Weighted clusters for the spin-1/2 Heisenberg model on the maple-leaf lattice, J = (1, 0.4, 0.5)

Spins 1/2 sit on the infinite maple-leaf lattice (3⁴.6). Its 2D cell has six sites (A1 to A6), and A4(0,−1) is A4 shifted by (0,−1) cells. Each cell's 15 bonds form three symmetry classes:
class 1, J₁ = 1: A1–A2, A1–A5, A2–A5, A3–A4, A3–A6, A4–A6 (making triangles)
class 2, J₂ = 0.4: A1–A4(0,−1), A2–A6, A3–A5(−1,0) (making dimers)
class 3, J₃ = 0.5: A1–A3(1,0), A1–A6(0,−1), A2–A3, A2–A4(0,−1), A4–A5(−1,0), A5–A6 (making hexagons)
H = Σ J Sᵢ·Sⱼ counts each bond once, with ħ = 1. Bound the ground-state energy per site, e.

Bounds are rounded outwards (lower ones down, upper ones up). Gaps and percentages come from the printed numbers.

Let c₁, c₂, c₃ be the means of ⟨S·S⟩ over each class. Then e = c₁ + 0.2 c₂ + 0.5 c₃. Adding angular momenta shows 2c₃ ≥ −1 on a two-arm star (A1, A3(1,0), A6(0,−1)), c₁ + c₂ + c₃ ≥ −3/4 on a triangle (A1, A5, A3(1,0)) and 3c₁ ≥ −3/4 on a triangle (A1, A2, A5). Multiplying by 0.15, 0.2 and 4/15 and summing gives e ≥ −0.5000.

Any state bounds e from above. These repeat a unit along the given cell vectors, perhaps with commuting or disjoint gates on top, so that interval arithmetic can evaluate them on the infinite lattice.
optimized unit | repeated by | e ≤
18 unentangled spins | (1,2) (1,−1) | −0.2339
18 spins with 45 commuting gates exp(−iθSᶻSᶻ), one a bond, in local axes | (1,2) (1,−1) | −0.3345
one 12-site cluster | (1,2) (1,0) | −0.3478
two 12-site clusters joined by five 4-site and one 3-site gate | (2,0) (1,2) | −0.3533

For Anderson's cluster bound, spread one cell's total couplings, 6 for c₁, 1.2 for c₂ and 3 for c₃, over the matching terms in a cluster, to make an operator W. Averaged over its symmetry copies, ⟨W⟩ = 6e in the ground state, so e ≥ λ/6 for its lowest eigenvalue λ. The weights can be tuned, and other terms added with weights that cancel over equivalent places, since neither changes that average. These are five of 46 clusters tried with tuned weights, each the best trade-off of bound and simplicity in its size range, except II, picked as a weaker contrast:
I, A1 with four of its five neighbours: A1, A3(1,0), A5, A2, A6(0,−1)
II, a class-1 triangle with three of its six neighbours: A1, A2, A5, A6, A3(1,0), A4(0,−1)
III, a class-2 bond with its six neighbours: A1, A4(0,−1), A2, A6(0,−1), A5, A3(0,−1), A3(1,0), A5(−1,−1)
IV, A1 with its five neighbours and five further sites: A1, A3(1,0), A5, A2, A4(0,−1), A6(0,−1), A4(1,0), A6(1,0), A2(1,0), A6, A3
V, A1 with its five neighbours and seven further sites: A1, A3(1,0), A5, A2, A4(0,−1), A6(0,−1), A4(1,0), A6(1,0), A2(1,0), A3(0,−1), A6, A3, A5(0,−1)

The table has certified lower bounds on e, with the number of free weights in brackets. The gap is from a row's best bound to the best trial state's energy, relative to that energy's magnitude, 0.3533.
cluster | sites | bonds by class | equal weights | tuned weights | added pair terms | added four-site terms | gap | seconds
I | 5 | 3+1+2 | −0.5361 | −0.4294 (3) | none free | none free | 22% | <0.1
II | 6 | 3+3+3 | −0.4870 | none free | none free | none free | 38% | <0.1
III | 8 | 6+3+4 | −0.4749 | −0.4061 (4) | −0.4061 (5) | −0.4054 (8) | 15% | 0.2
IV | 11 | 8+4+7 | −0.4849 | −0.3964 (16) | −0.3925 (36) | not run | 11% | 1
V | 13 | 10+4+8 | −0.4596 | −0.3900 (19) | −0.3864 (55) | not run | 9.4% | 7
On V, tuned weights close 65% of the gap from −0.4596 and added pair terms 3.4%. The 5 sites of I beat the 6 of II by 0.0576.

Number the sites of III from 1 to 8. Each row's terms share its weight evenly.
for | terms | equal weight | mean in a ground state of that W | tuned weight
c₁ | 1–3, 2–4 | 2 | −0.198 | 2.454
c₁ | 1–5, 2–6 | 2 | 0.144 | 2.17
c₁ | 3–5, 4–6 | 2 | −0.658 | 1.376
c₂ | 1–2 | 0.4 | 0.008 | 0.798
c₂ | 5–7, 6–8 | 0.8 | −0.201 | 0.402
c₃ | 1–4, 2–3 | 1.5 | −0.187 | 1.578
c₃ | 1–7, 2–8 | 1.5 | −0.658 | 1.422
Equal weights let c₁ be −0.658 on 3–5 but 0.144 on the equivalent 1–5. Tuning gives these two terms the weights 0.69 and 1.1, and both means become −0.231 in a mixture of the tuned W's lowest states. For total Sᶻ = 0, 1, 2, 3, 4, W's lowest levels are −2.4362, −2.4360, −2.3308, −0.3610, 2.5500. With these rounded weights, interval Cholesky factorization proves W ≥ −2.4363, so e ≥ −0.4061.

The best lower bound is the table's entry for V with added pair terms, whose certificate isn't printed. So −0.3864 ≤ e ≤ −0.3533, which is 0.1194 to 0.1525 below the unentangled state's −0.2339. Diagonalizing 18 sites with periods (1,2) (1,−1) gives an uncertified −0.3806.
uncertified mean | optimum of cluster V | best trial state | difference × coefficient in e
c₁ | −0.2300 | −0.2326 | −0.0026
c₂ | −0.0162 | −0.0330 | −0.0034
c₃ | −0.3061 | −0.2285 | 0.0388
The last column adds up to 0.0328, which differs from cluster V's gap of 0.0331 owing to rounding.

Retuning cluster V, without added terms, at other values of J₂ gives these bounds, beside its uncertified means:
J₂ | e ≥ | c₁ | c₂ | c₃
−0.2 | −0.4147 | −0.22 | 0.15 | −0.36
0 | −0.4013 | −0.22 | 0.12 | −0.36
0.2 | −0.3923 | −0.22 | 0.06 | −0.35
0.6 | −0.3965 | −0.23 | −0.11 | −0.26
0.8 | −0.4139 | −0.24 | −0.24 | −0.16
1.2 | −0.4946 | −0.18 | −0.56 | 0.04
Used as a trial state at another J₂, the original ground state has energy e + (0.5 c₂)(J₂ − 0.4), which can't be below that row's bound. Since e ≤ −0.3533, J₂ = 0.8 gives c₂ ≥ (−0.4139 + 0.3533)/0.2 ≥ −0.303 and J₂ = −0.2 gives c₂ ≤ (−0.4147 + 0.3533)/(−0.3) ≤ 0.205.